A bulk exciton with Rashba coupling in both bands

In effective atomic units, H = ½p² + ½(σ_xp_y − σ_yp_x) + 0.2(τ_xp_y − τ_yp_x) − 1/r describes the relative motion at zero total momentum, with Pauli matrices σ and τ for the two carriers and no exchange. Enclose E, the lowest level with J_z = L_z + (σ_z + τ_z)/2 = 2 and even parity in z, in the 3D continuum.

Bounds are rounded outwards (lower ones down, upper ones up). Gaps and percentages come from the printed numbers.

Without the attraction, H₀ has the lowest band ½p² − √((0.7p_y)² + (0.7p_x)²). Its minimum is at |p| = 0.7, where the energy is E₀ = −0.7²/2 = −0.245.

Absorbing the coupling into a matrix gauge field costs at most (0.49 + 0.49)/2, so the diamagnetic inequality gives E ≥ −0.5 − 0.49 = −0.99. Giving 0.205p² to the attraction puts its lowest level in this sector, n = 2, at −0.125/0.41. Then the band of H₀ − 0.205p² starts at −0.7²/1.18 = −49/118. Together, E ≥ −0.7202. From above, the trial function r e^(−λr) with nℓ, m, spin = 2p, 1, ↑↑ has ⟨H⟩ = 0.5λ² − 0.5λ, and λ = 0.5 gives E ≤ −0.125.

To prove E ≥ ε, show that H − ε has no negative eigenvalue. For a share t of the kinetic energy, write H − ε = [t(p² + λ²)/2 − 1/r] + W. The bracket is diagonal in the Sturmians, which are Coulomb functions with the common exponent λ and ⟨1/r⟩ = 1. Its entries are tλn − 1, with n = radial nodes + ℓ + 1, so only the first few are negative. If W ≥ 0, then W ≥ WP(PWP)⁻¹PW for any projector P (Aronszajn), and with P on a few Sturmians that leaves a finite matrix. For one function φ, with w = ⟨s, Wφ⟩ on each Sturmian s, the determinant changes sign, so that one negative eigenvalue is lifted, if ⟨φ, Wφ⟩ + Σw²/(tλn − 1) < 0. Sturmians left out of a table have w = 0.

Take t = 0.36, λ = 1.1 and ε = −0.61. Then the band of H₀ − 0.18p² starts at −0.7²/1.28 = −49/128. That is at least ε + tλ²/2 = −0.3922, so W ≥ 0. For the single Sturmian φ with nℓ, m, spin = 2p, 1, ↑↑,
  Wφ = [1.408/r + 0.005 + ½(σ_xp_y − σ_yp_x) + 0.2(τ_xp_y − τ_yp_x)]φ.
The table has each operator's element between s and φ at λ = 1. By scaling, w is their sum with the weights 0.005/1.1 ≈ 0.0045455, 0.5 and 0.2, plus 1.408 for s = φ.
s (nℓ, m, spin) | overlap | σ_xp_y − σ_yp_x | τ_xp_y − τ_yp_x | w | tλn − 1 | w²/(tλn − 1)
2p, 1, ↑↑ | 2 | 0 | 0 | 1.417 | −0.208 | −9.653
3p, 1, ↑↑ | −1 | 0 | 0 | −0.004546 | 0.188 | 1.1e-4
3d, 2, ↑↓ | 0 | 0 | −2 | −0.4000 | 0.188 | 0.8511
3d, 2, ↓↑ | 0 | −2 | 0 | −1.000 | 0.188 | 5.319
The last column and ⟨φ, Wφ⟩ = 1.417 add up to −2.1 < 0. That lifts the bracket's only negative entry, so E ≥ −0.61.

Now P takes all Sturmians with n ≤ N. The upper bound is Rayleigh–Ritz's in the same shells, with its own λ, and both are checked in interval arithmetic.
N | functions | λ | t | lower | upper | gap/binding | seconds, given λ
2 | 1 | 1.1 | 0.36 | −0.61 | −0.12 | 2.0 | 0.008
3 | 4 | 1 | 0.33 | −0.535 | −0.37 | 0.67 | 0.007
4 | 9 | 1 | 0.303 | −0.505 | −0.470 | 0.14 | 0.009
6 | 25 | 1 | 0.29 | −0.4908 | −0.4881 | 0.011 | 0.009
8 | 49 | 1 | 0.289 | −0.489700 | −0.489539 | 6.6e-4 | 0.02
11 | 100 | 1 | 0.289 | −0.48963779 | −0.4896357 | 8.5e-6 | 0.03
15 | 196 | 1 | 0.28 | −0.4896370955 | −0.4896370910 | 1.8e-8 | 0.04
The binding energy obeys 0.2446370910 ≤ E₀ − E ≤ 0.2446370955, and relative gaps use its lower end. The earlier lower bounds fall short of the best upper one by 205% (diamagnetic inequality), 94% (shared kinetic energy) and 49% (one-function projection).

Perturbation theory from −1/8 adds −0.58 (ℓ = 2) at second order. Its total, −0.705, is below the best lower bound by 88% of the binding energy.

Keeping only the lowest angular momenta, at N = 8 and the same λ, with t searched afresh:
max ℓ | its weight in ψ at N = 15 (uncertified) | lower | upper
1 | 0.3292 | −0.60 | −0.12
2 | 0.4425 | −0.531 | −0.38
3 | 0.1910 | −0.502 | −0.478
4 | 0.0269 | −0.4933 | −0.4857
5 | 0.0084 | −0.49033 | −0.48886

The best Ritz function's moments (uncertified), with the first trial's in brackets, are ⟨1/r⟩ ≈ 0.354 (0.250), ⟨r⟩ ≈ 3.39 (5.00), ⟨σ_xp_y − σ_yp_x⟩ ≈ −0.901 (0), ⟨τ_xp_y − τ_yp_x⟩ ≈ −0.872 (0), ⟨σ_z⟩ ≈ 0.122 (1.00) and ⟨σ·τ⟩ ≈ 0.987 (1.00).

Varying a factor on the coupling:
factor | E₀ | binding at least | at most
0.3 | −0.02205 | 0.14795 | 0.14796
0.7 | −0.1201 | 0.20307 | 0.20308
1 | −0.245 | 0.24463 | 0.24464
1.4 | −0.4802 | 0.29645 | 0.29646

The sector's lowest level of H + g(σ_xp_y − σ_yp_x) is concave in g, and its slope is the mean ⟨σ_xp_y − σ_yp_x⟩. So the chords between lower bounds at ±g and E ≤ −0.4896370910 enclose that mean.
g | lower at g | lower at −g | mean ≥ | ≤
0.1 | −0.5844190782 | −0.4042117813 | −0.948 | −0.854
0.01 | −0.4986951165 | −0.4806725641 | −0.9059 | −0.8964
0.002 | −0.4914412221 | −0.4878367085 | −0.9021 | −0.9001